Weighted cluster bounds for the Hubbard model with correlated hopping on a chain with triangles, four-rings and three sites per cell at n = 4/3

Spin-½ electrons move on an infinite one-dimensional lattice with sites A, B and C in each cell. Each cell's bonds, with the far end's cell offset in brackets, are of three types:
  α: A–B, A–B(1)
  β: B–C, C–B(1)
  γ: C–C(1)
Coordination numbers are 2 for A, and 4 for B and C.

  H = Σ_bonds [−t T_ij + κ(X_ij + X_ji)] + Σ_sites U d_i,

with T_ij = Σ_σ (c†_iσ c_jσ + h.c.), n_i = n_i↑ + n_i↓, d_i = n_i↑ n_i↓ and X_ij = Σ_σ (c†_iσ c_jσ + h.c.) n_i,−σ. Here t = 1, κ = 0.2 and U = 3. There are n = 4/3 electrons per site, or 4 per cell, and e is the ground-state energy per site. How well do clusters of 2 to 8 sites bound e from below?

Bounds are rounded outwards (lower ones down, upper ones up), and levels are rounded down unless marked “about”. Unless stated otherwise, gaps and percentages come from the printed numbers.

Single bonds. Sharing each site's terms equally among its bonds writes H − μ Σ n_i, with μ = 4.6, as a sum of two-site operators h.
  α, 2 per cell (1 = A, 2 = B): h = −T_12 + 0.2(X_12 + X_21) + 1.5 d_1 + 0.75 d_2 − 2.3 n_1 − 1.15 n_2. With N = 0 to 4 electrons the lowest levels are 0, −1.725 − 0.025√2129 ≥ −2.8786, −4.6734, −4.05 − 0.2√10 ≥ −4.6825 and −4.65.
  β, 2 per cell (1 = B, 2 = C): h = −T_12 + 0.2(X_12 + X_21) + 0.75(d_1 + d_2) − 1.15(n_1 + n_2). The levels are 0, −2.15, −3.5684, −3.3 and −3.1.
  γ, 1 per cell (1 = C, 2 = C): the same h as β.
A cell has ⟨Σ n_i⟩ = 4, so e ≥ [2 × (−4.6825) + 2 × (−3.5684) − 3.5684 + 4.6 × 4]/3 ≥ −0.5568.

Upper bounds come from trial states. Uncorrelated sites, filled at random so as to minimize just the on-site terms, have energy 1. A Hartree–Fock state with no appreciable local spins and about equal densities on equivalent sites gives e ≤ 0.3143. Matrix-product states of bond dimension 16, 40 and 100 give e ≤ 0.2527, 0.2460 and 0.2451. A gap is the distance from a lower bound to 0.2451, relative to the energy 1 − 0.2451 = 0.7549 gained over the uncorrelated sites.

Anderson's clusters. Averaging a ground state over the lattice's symmetries keeps its energy and gives equivalent terms equal means. So if a cluster operator h has the same total coefficient, for each type of term, as one cell of H − μ Σ n_i, then 3e − 4μ = ⟨h⟩, which is at least the lowest level λ of h over all sectors of particle number and Sᶻ. Each bound has its own best μ, and a cluster's means refer to a mixture of the lowest states of h with the right density. Several clusters (I, II, …) may share h, and then their λ add. In equal sharing, each of them counts once for every symmetric copy that it has per cell. The table gives the lower bound on e when each total is shared equally, and when the shares are optimized. Sites are named by position, so B1 is site B of cell 1.
row | sites | shape | bonds | largest sector | equal weights | optimized | gap | seconds
(a) | C0 B1 C1; A0 B0 C0 | triangle; path | 2β 1γ; 1α 1β | 9 | −0.2935 | 0.0639 | 24% | <0.1
(b) | C0 B1 C1; A0 B0 B1 | triangle; path | 2β 1γ; 2α | 9 | 0.0688 | 0.0918 | 20% | <0.1
(c) | A0 C0 B1 C1 | triangle, one dangling site | 1α 2β 1γ | 36 | 0.0779 | 0.0779 | 22% | <0.1
(d) | A0 B0 C0 B1 C1 | triangle, 4-ring | 2α 3β 1γ | 100 | 0.0762 | 0.1445 | 13% | 0.2
(e) | A0 C0 A1 B1 C1 | triangle, two dangling sites | 2α 2β 1γ | 100 | 0.1223 | 0.1223 | 16% | <0.1
(f) | C0 A1 B1 C1 B2 C2 | two triangles, 4-ring | 2α 4β 2γ | 400 | 0.1414 | 0.1692 | 10% | 0.3
(g) | A0 B0 C0 A1 B1 C1 B2 | triangle, two 4-rings | 4α 4β 1γ | 1225 | 0.0964 | 0.2083 | 4.9% | 0.9
(h) | A0 C0 A1 B1 C1 B2 C2 | two triangles, 4-ring, one dangling site | 3α 4β 2γ | 1225 | 0.1650 | 0.2011 | 5.8% | 2
(i) | A0 C0 A1 B1 C1 A2 B2 C2 | two triangles, 4-ring, two dangling sites | 4α 4β 2γ | 4900 | 0.1814 | 0.2114 | 4.5% | 9
With equal weights (d) and (g) each lose to some smaller cluster. Optimized, (g) with 7 sites beats every equal-weight row.

Number the sites as listed, from 1. Row (a) has bonds β 12 23, γ 13 in I and α 12, β 23 in II. Its optimized weights, at μ = 4.31, round to
  h on I = −1.95(T_12 + T_23)/2 − T_13 + 0.53(X_21 + X_23)/2 + 0.28(X_12 + X_32)/2 + 0.4(X_13 + X_31)/2 + 1.16 d_2 + 1.53(d_1 + d_3)/2 − 1.67 n_2 − 2.83(n_1 + n_3)/2.
  h on II = −2 T_12 − 0.05 T_23 + 0.4 X_12 + 0.4 X_21 − 0.13 X_23 + 0.12 X_32 + 3 d_1 + 1.84 d_2 + 1.47 d_3 − 4.31 n_1 − 2.64 n_2 − 1.48 n_3.
With 0, 1, 2, … electrons the lowest levels are about 0.00, −3.47, −6.17, −6.26, −6.321, −6.317, −6.310 on I; 0.00, −5.64, −9.25, −10.731, −10.745, −10.733, −10.55 on II. The proved minima give e ≥ [−6.3215 − 10.7454 + 4.31 × 4]/3 = 0.0577. A separate certificate, not shown, has less rounded coefficients, and its own minima over all particle numbers give 0.0639.

Row (b) has bonds β 12 23, γ 13 in I and α 12 13 in II. Its optimized weights, at μ = 3.89, round to
  h on I = −2(T_12 + T_23)/2 − T_13 + 0.4(X_21 + X_23)/2 + 0.4(X_12 + X_32)/2 + 0.4(X_13 + X_31)/2 + 0.8 d_2 + 3(d_1 + d_3)/2 − 1.4 n_2 − 3.89(n_1 + n_3)/2.
  h on II = −2(T_12 + T_13)/2 + 0.4(X_12 + X_13)/2 + 0.4(X_21 + X_31)/2 + 3 d_1 + 2.2(d_2 + d_3)/2 − 3.89 n_1 − 2.49(n_2 + n_3)/2.
The levels are about 0.00, −3.78, −6.70, −6.992, −6.990, −6.94, −6.78 on I; 0.00, −4.50, −6.98, −7.95, −8.295, −7.97, −7.56 on II. The proved minima give e ≥ [−6.9920 − 8.2946 + 3.89 × 4]/3 ≥ 0.0911. A separate certificate with less rounded coefficients gives 0.0918.

Row (f) has bonds α 23 25, β 13 34 45 56, γ 14 46. Its optimized weights, at μ = 3.72, round to
  h = −2(T_23 + T_25)/2 − 1.25(T_13 + T_56)/2 − 0.75(T_34 + T_45)/2 − (T_14 + T_46)/2 + 0.4(X_23 + X_25)/2 + 0.4(X_32 + X_52)/2 + 0.18(X_31 + X_56)/2 + 0.22(X_34 + X_54)/2 + 0.39(X_13 + X_65)/2 + 0.01(X_43 + X_45)/2 + 0.41(X_14 + X_64)/2 − 0.01(X_41 + X_46)/2 + 3 d_2 + 3(d_3 + d_5)/2 + 1.94(d_1 + d_6)/2 + 1.06 d_4 − 3.72 n_2 − 3.72(n_3 + n_5)/2 − 2.34(n_1 + n_6)/2 − 1.38 n_4.
The levels are about 0.00, −4.54, −7.78, −9.76, −11.59, −13.01, −14.25, −14.372, −14.373, −14.344, −14.18, −13.79, −13.32. The proved minimum gives e ≥ [−14.3726 + 3.72 × 4]/3 ≥ 0.1691. A separate certificate with less rounded coefficients gives 0.1692.

Row (g) has bonds α 12 15 45 47, β 23 35 56 67, γ 36. In its certificate, at μ = 3.7, h is the sum over rows of the coefficient times the average of the operators.
operators | equal share | mean at equal shares (uncertified) | optimized coefficient, rounded
T_ij on α bonds, total −2:
  T_12, T_47 | 1/2 | 0.92 | −0.83
  T_15, T_45 | 1/2 | 0.97 | −1.17
T_ij on β bonds, total −2:
  T_23, T_67 | 1/2 | 0.93 | 0.06
  T_35, T_56 | 1/2 | 0.46 | −2.06
d_i on B, total 3:
  d_2, d_7 | 2/3 | 0.51 | 0.51
  d_5 | 1/3 | 0.36 | 2.49
X_ij on α bonds with i on A, total 0.4:
  X_12, X_47 | 1/2 | 0.74 | 0.3
  X_15, X_45 | 1/2 | 0.76 | 0.1
X_ij on α bonds with i on B, total 0.4:
  X_21, X_74 | 1/2 | 0.72 | 0.13
  X_51, X_54 | 1/2 | 0.63 | 0.27
X_ij on β bonds with i on B, total 0.4:
  X_23, X_76 | 1/2 | 0.71 | −0.02
  X_53, X_56 | 1/2 | 0.31 | 0.42
X_ij on β bonds with i on C, total 0.4:
  X_32, X_67 | 1/2 | 0.56 | −0.1
  X_35, X_65 | 1/2 | 0.28 | 0.5
n_i on B, total −3.7:
  n_2, n_7 | 2/3 | 1.47 | −0.66
  n_5 | 1/3 | 1.26 | −3.04
The terms that leave no choice add −T_36 + 3(d_1 + d_4)/2 + 3(d_3 + d_6)/2 + 0.4(X_36 + X_63)/2 − 3.7(n_1 + n_4)/2 − 3.7(n_3 + n_6)/2.
The levels are about 0.00, −4.55, −7.99, −9.96, −11.87, −12.96, −13.70, −14.00, −14.174, −14.175, −14.176, −14.150, −13.91, −13.61, −13.20. The proved minimum gives e ≥ [−14.1758 + 3.7 × 4]/3 ≥ 0.2080. A separate certificate with less rounded coefficients gives 0.2083. Equal weights let ⟨T_23⟩ exceed ⟨T_35⟩ by 0.47, and the optimum brings both to about 0.56.

Reweighting (g) gains 0.1119, or 75% of its gap at equal weights. By the unrounded bounds of separate runs, reweighting only X_ij gives 62% of that gain, only T_ij gives 50%, only n_i gives 4% and only d_i gives 3%. Reweighting all but X_ij gives 90%, all but T_ij gives 63%, all but n_i gives 88% and all but d_i gives 91%.

The gap 0.0368 of (g) splits among the terms of H by the difference of their uncertified means:
term | coefficient per site | mean in the bound | in the best trial state | part of the gap
T_ij on α bonds | −2/3 | 0.9624 | 0.9138 | 0.0324
T_ij on β bonds | −2/3 | 0.5556 | 0.6588 | −0.0688
T_ij on γ bonds | −1/3 | 1.0702 | 0.8120 | 0.0861
d_i on A | 1 | 0.5309 | 0.5330 | 0.0021
d_i on B | 1 | 0.3752 | 0.3503 | −0.0249
d_i on C | 1 | 0.2805 | 0.3118 | 0.0313
X_ij on α bonds with i on A | 2/15 | 0.7803 | 0.7443 | −0.0048
X_ij on α bonds with i on B | 2/15 | 0.6658 | 0.6078 | −0.0077
X_ij on β bonds with i on B | 2/15 | 0.3991 | 0.4504 | 0.0068
X_ij on β bonds with i on C | 2/15 | 0.3549 | 0.4345 | 0.0106
X_ij on γ bonds | 2/15 | 0.7277 | 0.5313 | −0.0262
These approximate parts add up to 0.0369.

Result: 0.2114 ≤ e ≤ 0.2451, a gap of 4.5%. The lower bound comes from row (i), by a separate certificate that is not shown. The best mean-field energy found, 0.3143, is too high by 0.0692 to 0.1029.